Spectral gap of a quantum graph with 14 vertices and 19 wires

The wires are AB, BE, GI, IM of length 1; CD, FK, GJ, HK, IJ, KN of length 2; AC, AD, BC, CF, DL, EF, EG, EH, HJ of length 3. The Hamiltonian is −d²/dx², with ψ continuous and outgoing slopes that add up to zero at each vertex, so λ₁ = 0. Bound the gap λ₂. How far does it fall when a wire is cut at its midpoint?

Bounds are rounded outwards (lower ones down, upper ones up). Percentages and ratios come from the printed bounds.

Cutting DL, IM or KN disconnects the graph, so rearrangement compares it only with an interval of the same length 43 (Nicaise): λ₂ ≥ π²/1849 ≥ 0.00533.

From above, take ψ linear on each wire, with A = 5, B = 3, C = 6, D = 9, E = −1, F = 0, G = −8, H = −5, I = −9, J = −9, K = −3, L = 11, M = −9, N = −3.

wire | ℓ | ∫ψ′² | ∫ψ | ∫ψ²
AB | 1 | 4 | 4 | 49/3
AC | 3 | 1/3 | 33/2 | 91
AD | 3 | 16/3 | 21 | 151
BC | 3 | 3 | 27/2 | 63
BE | 1 | 16 | 1 | 7/3
CD | 2 | 9/2 | 15 | 114
CF | 3 | 12 | 9 | 36
DL | 3 | 4/3 | 30 | 301
EF | 3 | 1/3 | −3/2 | 1
EG | 3 | 49/3 | −27/2 | 73
EH | 3 | 16/3 | −9 | 31
FK | 2 | 9/2 | −3 | 6
GI | 1 | 1 | −17/2 | 217/3
GJ | 2 | 1/2 | −17 | 434/3
HJ | 3 | 16/3 | −21 | 151
HK | 2 | 2 | −8 | 98/3
IJ | 2 | 0 | −18 | 162
IM | 1 | 0 | −9 | 81
KN | 2 | 0 | −6 | 18
all | 43 | 491/6 | −9/2 | 4642/3

With its mean removed, λ₂ ≤ (491/6)/(4642/3 − (−9/2)²/43) = 42226/798181 ≤ 0.05291.

On all such functions, ∫ψ′² − 0.051∫ψ² has the diagonal (1.548, 2.248, 1.313, 1.031, 1.83, 1.031, 1.731, 1.031, 2.432, 1.214, 1.398, 0.2823, 0.983, 0.466) and the off-diagonals −1.0085 for ℓ = 1, −0.517 for ℓ = 2 and −0.3588 for ℓ = 3. Of its pivots 1.55, 1.59, 1.01, 0.445, 0.684, 0.023, −4.59, 3.41, 2.09, 1.09, 2.24, 0.273, 0.038, 0.122, one is negative, so these functions' gap exceeds 0.051. The rest of a general ψ vanishes at the vertices, adds its energy without a cross term, and costs at least π²/9. By Cauchy–Schwarz, 1/λ₂ ≤ 1/0.051 + 9/π², so λ₂ ≥ 0.04873. Dividing the wires into equal elements, the same two arguments give:

length | nodes | lower | upper | width/upper | time
1 | 38 | 0.05091 | 0.05119 | 0.55% | 2 ms
1/2 | 81 | 0.050954 | 0.051021 | 0.13% | 4 ms
1/4 | 167 | 0.050963 | 0.050980 | 0.033% | 20 ms
1/8 | 339 | 0.0509653 | 0.0509695 | 0.0082% | 0.1 s

On a wire of length ℓ, a solution of energy k² is fixed by its end values, which allows an exact count. The number of levels below k² is Σ⌊kℓ/π⌋ plus the number of negative Gaussian pivots of the vertex matrix with diagonal Σ cot kℓ and off-diagonals −1/sin kℓ.

Here every kℓ is below π, so only the pivots count.

k | pivots, A to N | count
0.22575 | 6.84, 7.03, 4.43, 1.92, 2.89, −0.288, 17.9, 8.92, 8.92, 4.20, 9.04, 1.16, 0.093, 0.0022 | 1
0.22576 | 6.84, 7.03, 4.43, 1.92, 2.89, −0.290, 17.8, 8.92, 8.92, 4.20, 9.04, 1.16, 0.093, −0.0011 | 2

The count alone gives 0.0509630 ≤ λ₂ ≤ 0.0509676, and its lower bound is 9.6 times the first one. The elements' best lower bound is sharper, so in all 0.0509653 ≤ λ₂ ≤ 0.0509676.

A cut only removes a constraint, so it cannot raise λ₂. The same count is repeated for each wire that lies on a loop.

cut | trial ψ at its vertices | new λ₂ ≥ | new λ₂ ≤ | change of midpoint
EG | −1, −8 | 0.026268 | 0.026269 | −48%
CF | 6, 0 | 0.035154 | 0.035155 | −31%
AD | 5, 9 | 0.044437 | 0.044438 | −13%
BE | 3, −1 | 0.019981 | 0.019982 | −61%
EH | −1, −5 | 0.043187 | 0.043188 | −15%
HJ | −5, −9 | 0.035027 | 0.035028 | −31%
BC | 3, 6 | 0.047778 | 0.047779 | −6.3%
CD | 6, 9 | 0.039743 | 0.039745 | −22%
FK | 0, −3 | 0.036225 | 0.036226 | −29%
AB | 5, 3 | 0.036320 | 0.036321 | −29%
HK | −5, −3 | 0.040846 | 0.040847 | −20%
AC | 5, 6 | 0.050860 | 0.050861 | −0.21%
EF | −1, 0 | 0.050069 | 0.050070 | −1.8%
GI | −8, −9 | 0.047636 | 0.047638 | −6.5%
GJ | −8, −9 | 0.050638 | 0.050639 | −0.64%
IJ | −9, −9 | 0.050867 | 0.050868 | −0.19%

Among these, the largest fall is 61%, for BE.